Handy–Bessis bounds for the well x⁸ − x³

A particle on the whole line has H = p² + V, with V = x⁸ − x³ and ħ = 2m = 1. Bound the lowest level, E₀.

Bounds, including derived ones, are rounded outwards (lower ones down, upper ones up). Widths come from the printed numbers.

The lowest state has no node, so μₜ = ∫xᵗψ dx are the moments of a positive measure. For a test function h, (H − E)h = R with
  R = −h″ + (x⁸ − x³ − E)h.
At E = E₀, ∫Rψ dx = 0. Taking h = xᵗ gives
  μₜ₊₈ − μₜ₊₃ − Eμₜ − t(t − 1)μₜ₋₂ = 0
With μ₀ = 1, in terms of E, μ₁, μ₂, μ₃, μ₄, μ₅ and μ₆,
  μ₈ = E + μ₃
  μ₉ = Eμ₁ + μ₄
  μ₁₀ = 2 + Eμ₂ + μ₅
  μ₁₁ = 6μ₁ + Eμ₃ + μ₆

Their Hankel matrix must be positive. For instance,
  μ₆μ₈ − μ₇² = Eμ₆ + μ₃μ₆ − μ₇² ≥ 0
  μ₈μ₁₀ − μ₉² = 2E + E²μ₂ + 2μ₃ + Eμ₅ − E²μ₁² − 2Eμ₁μ₄ + Eμ₂μ₃ + μ₃μ₅ − μ₄² ≥ 0
Where that fails, some h has R > 0, which the integral above forbids at E₀. At E = 0.4,
  h = x⁴ − x³ − 7x² + 3x + 16
  h″ = 12x² − 6x − 14
  R = x¹² − x¹¹ − 7x¹⁰ + 3x⁹ + 16x⁸ − x⁷ + x⁶ + 7x⁵ − 3.4x⁴ − 15.6x³ − 9.2x² + 4.8x + 7.6
R is positive, with minimum 0.47 at x ≈ 0.863. As h > 0 too, the local energy E + R/h exceeds E, and E₀ > 0.4 (Barta).
At E = 1.7,
  h = x⁶ − 10x⁴ + 40x² − 2x − 48
  h″ = 30x⁴ − 120x² + 80
  R = x¹⁴ − 10x¹² + 40x¹⁰ − 3x⁹ − 48x⁸ + 10x⁷ − 1.7x⁶ − 40x⁵ − 11x⁴ + 48x³ + 52x² + 3.4x + 1.6
R is positive, with minimum 1.5 at x ≈ −0.0343. Here h changes sign at x ≈ −1.34 and 1.51. Kept only where h < 0, so that hR < 0, the test function is a trial state of energy below E, so E₀ < 1.7.
The table has the best bounds found as more moments are used, each with an exactly checked h. Diagonalization guides the search for E. The interval's width is relative to the first excitation energy, E₁ − E₀ ≈ 3.52.

moments up to | matrix size | E₀ | width | seconds
x⁸ | 5 | ≥ −0.4 | — | 0.02
x¹⁰ | 6 | ≥ −0.4 | — | 0.02
x¹² | 7 | ≥ 0.6 | — | 0.03
x¹⁴ | 8 | [1.00, 1.53] | 0.15 | 0.04
x¹⁶ | 9 | [1.07, 1.31] | 0.068 | 0.04
x²⁰ | 11 | [1.168, 1.220] | 0.015 | 0.06
x²⁴ | 13 | [1.177, 1.1895] | 0.0036 | 0.09
x²⁸ | 15 | [1.18646, 1.1884] | 5.5×10⁻⁴ | 0.1
x³² | 17 | [1.18665, 1.18697] | 9.1×10⁻⁵ | 0.1
x⁴⁰ | 21 | [1.1868852, 1.1868921] | 2.0×10⁻⁶ | 0.3

Any positive factor may multiply both the measure and the test function, which changes the recursion. With moments up to x¹⁶, and factors scaled to the diagonalized state's size:

factor | E₀ | width
exp(−0.4x²) | [1.11, 1.37] | 0.074
exp(−x²) | [1.08, 1.31] | 0.065
exp(−2x²) | [1.03, 1.27] | 0.068
exp(−0.2x⁴) | [1.166, 1.34] | 0.049
exp(−0.6x⁴) | [1.152, 1.34] | 0.053
exp(−1.5x⁴) | ≤ 1.9 | —

With the factor exp(−0.2x⁴),
  R = −h″ + 1.6x³h′ + (x⁸ − 0.64x⁶ − x³ + 2.4x² − E)h
  μₜ₊₈ − 0.64μₜ₊₆ − μₜ₊₃ + 0.8(2t + 3)μₜ₊₂ − Eμₜ − t(t − 1)μₜ₋₂ = 0
At E = 1.16,
  h = x⁸ + 0.2x⁷ − 5.3x⁶ − x⁵ + 12.4x⁴ − 1.2x³ − 29.8x² + 7.7x + 51.2
  h′ = 8x⁷ + 1.4x⁶ − 31.8x⁵ − 5x⁴ + 49.6x³ − 3.6x² − 59.6x + 7.7
  h″ = 56x⁶ + 8.4x⁵ − 159x⁴ − 20x³ + 148.8x² − 7.2x − 59.6
  R = x¹⁶ + 0.2x¹⁵ − 5.94x¹⁴ − 1.128x¹³ + 15.792x¹² − 1.56x¹¹ − 22.736x¹⁰ + 16.488x⁹ + 6.512x⁸ − 27.96x⁷ + 27.7x⁶ + 13.92x⁵ − 29.964x⁴ + 0.992x³ + 8.648x² − 1.732x + 0.208
R is positive, with minimum 0.059 at x ≈ 0.844. Also h > 0, so E₀ > 1.16.
At E = 2,
  h = x⁴ + 30x³ + 300x² − 200x − 640
  h′ = 4x³ + 90x² + 600x − 200
  h″ = 12x² + 180x + 600
  R = x¹² + 30x¹¹ + 299.36x¹⁰ − 219.2x⁹ − 832x⁸ + 127x⁷ + 388.4x⁶ − 84x⁵ + 1878x⁴ − 220x³ − 2148x² + 220x + 680
R is positive, with minimum 14 at x ≈ −0.733. Here h changes sign at x ≈ −1.22 and 1.66, so E₀ < 2.

moments up to | E₀ with this factor | width | seconds
x⁸ | ≥ −0.1 | — | 0.02
x¹⁰ | [−0.1, 2.4] | 0.71 | 0.04
x¹² | [0.91, 1.9] | 0.28 | 0.04
x¹⁴ | [0.92, 1.34] | 0.12 | 0.04
x¹⁶ | [1.166, 1.34] | 0.049 | 0.06
x²⁰ | [1.1824, 1.1896] | 0.0020 | 0.09
x²⁴ | [1.18674, 1.1876] | 2.4×10⁻⁴ | 0.1
x²⁸ | [1.18677, 1.186913] | 4.1×10⁻⁵ | 0.2
x³² | [1.1868870, 1.186896] | 2.6×10⁻⁶ | 0.3
x⁴⁰ | [1.18688947, 1.18688960] | 3.7×10⁻⁸ | 0.5

Perturbation theory about the oscillator 4x², whose lowest state is exp(−x²), multiplies that state by 1 + h₁ + h₂ + …, with
  h₁ = (192x + 453x² + 128x³ − 210x⁴ − 112x⁶ − 48x⁸)/1536
Its partial sums, of the terms as rounded, compare with the best bounds on E₀ as follows.

order | energy term | sum | (sum − nearer bound)/(E₁ − E₀)
0 and 1 | 361/256 ≈ 1.410 | 1.410 | 0.063
2 | ≈ −1.533 | −0.123 | −0.37
3 | ≈ 39.899 | 39.776 | 11

Let E* be the lowest level for V = x⁸ − 0.5x³. With test functions exp(−0.2x⁴) h,
  R = −h″ + 1.6x³h′ + (x⁸ − 0.64x⁶ − 0.5x³ + 2.4x² − E)h
  μₜ₊₈ − 0.64μₜ₊₆ − 0.5μₜ₊₃ + 0.8(2t + 3)μₜ₊₂ − Eμₜ − t(t − 1)μₜ₋₂ = 0
  μ₈ = E − 2.4μ₂ + 0.5μ₃ + 0.64μ₆
  μ₉ = Eμ₁ − 4μ₃ + 0.5μ₄ + 0.64μ₇
  μ₁₀ = (2500 + 800E − 1920μ₂ + 1250Eμ₂ + 400μ₃ − 7000μ₄ + 625μ₅ + 512μ₆)/1250
At E = 0.8,
  h = x⁴ − 6x² + 14.4
  h′ = 4x³ − 12x
  h″ = 12x² − 12
  R = x¹² − 6.64x¹⁰ + 18.24x⁸ − 0.5x⁷ − 0.416x⁶ + 3x⁵ − 34.4x⁴ − 7.2x³ + 27.36x² + 0.48
R is positive, with minimum 0.48 at x = 0. Also h > 0, so E* > 0.8.
At E = 1.4,
  h = x⁶ − 5x⁴ + 0.7x³ + 18x² − 2x − 29
  h′ = 6x⁵ − 20x³ + 2.1x² + 36x − 2
  h″ = 30x⁴ − 60x² + 4.2x + 36
  R = x¹⁴ − 5.64x¹² + 0.7x¹¹ + 21.2x¹⁰ − 2.948x⁹ − 28.52x⁸ + 3.78x⁷ − 27.19x⁶ − 3.96x⁵ + 78.8x⁴ + 5.52x³ − 34.8x² − 1.4x + 4.6
R is positive, with minimum 0.20 at x ≈ 0.501. Here h changes sign at x ≈ −1.56 and 1.58, so E* < 1.4.
Moments up to x⁴⁰ put E* in [1.21616676, 1.21616687], and E* − E₀ in [0.02927716, 0.02927740].